Temple's bound as a function of the coupling for a quadratic-plus-quartic potential on the line

A particle on the line has H = −d²/dx² + V with V = 9x² + gP and P = 2x⁴ − x² (ħ²/2m = 1). E₀ is its lowest energy. Enclose E₀ by explicit functions of a small g ≥ 0.

Bounds are rounded outwards (lower ones down, upper ones up). Percentage gaps come from the rounded numbers as printed.

The ground state has no node, so work among even states. By symmetry all formulas are written for x > 0.

At g = 0, φ = e^(−3x²/2) has energy 3 and the next level is 15. As
  P + 1/8 = 2x⁴ − x² + 1/8 = 2(x² − 1/4)² ≥ 0
the next level stays at or above 15 − g/8. Averaging over the normalized φ², ⟨xⁿ⁺²⟩/⟨xⁿ⟩ = (n + 1)/6, so ⟨x²⟩ = 1/6, ⟨x⁴⟩ = 1/12, ⟨x⁶⟩ = 5/72, ⟨x⁸⟩ = 35/432, ⟨x¹⁰⟩ = 35/288, ⟨x¹²⟩ = 385/1728, ⟨x¹⁴⟩ = 5005/10368 and ⟨x¹⁶⟩ = 25025/20736. Then
  ⟨P⟩ = ⟨2x⁴ − x²⟩ = 1/6 − 1/6 = 0
  ⟨P²⟩ = ⟨4x⁸ − 4x⁶ + x⁴⟩ = 35/108 − 5/18 + 1/12 = 7/54
so for g < 96, Temple's inequality puts E₀ between η = 3 and η − (7/54)g²/(12 − g/8).

The state ψ = (1 + gh)φ with h = 1/144 − x⁴/12 has ⟨h⟩ = 0 and cancels the first order, leaving (H − η)ψ = g²Rφ with R = Ph = −x⁸/6 + x⁶/12 + x⁴/72 − x²/144. Here
  ⟨h²⟩ = ⟨x⁸/144 − x⁴/864 + 1/20736⟩ = 35/62208 − 1/10368 + 1/20736 = 1/1944
  ⟨R⟩ = ⟨−x⁸/6 + x⁶/12 + x⁴/72 − x²/144⟩ = −35/2592 + 5/864 + 1/864 − 1/864 = −5/648
  ⟨hR⟩ = ⟨x¹²/72 − x¹⁰/144 − x⁸/432 + x⁶/864 + x⁴/10368 − x²/20736⟩ = 385/124416 − 35/41472 − 35/186624 + 5/62208 + 1/124416 − 1/124416 = 25/11664
  ⟨R²⟩ = ⟨x¹⁶/36 − x¹⁴/36 + x¹²/432 + x¹⁰/216 − 5x⁸/5184 − x⁶/5184 + x⁴/20736⟩ = 25025/746496 − 5005/373248 + 385/746496 + 35/62208 − 175/2239488 − 5/373248 + 1/248832 = 1477/69984
So the squared norm is N = 1 + g²/1944, and the form of H − η is q = 25g³/11664 − 5g²/648. With Δ = 12 − g/8, Temple's inequality reads (Δq − g⁴⟨R²⟩)/(ΔN − q) ≤ E₀ − η ≤ q/N while ΔN > q, that is
  (−5g²/54 + 415g³/15552 − 5983g⁴/279936)/(12 − g/8 + g²/72 − 103g³/46656) ≤ E₀ − η ≤ (25g³/11664 − 5g²/648)/(1 + g²/1944)
Both sides start with the second-order term −5g²/648.

At three couplings, the last bounds on E₀ and their gap as a share of the second-order term are
g | lower | upper | numerical (uncertified) | size of that term | gap
1/2 | 2.998228 | 2.998340 | 2.998296 | 0.00193 | 5.8%
1 | 2.99265 | 2.99444 | 2.99385 | 0.00772 | 23%
2 | 2.9576 | 2.9864 | 2.9792 | 0.0309 | 93%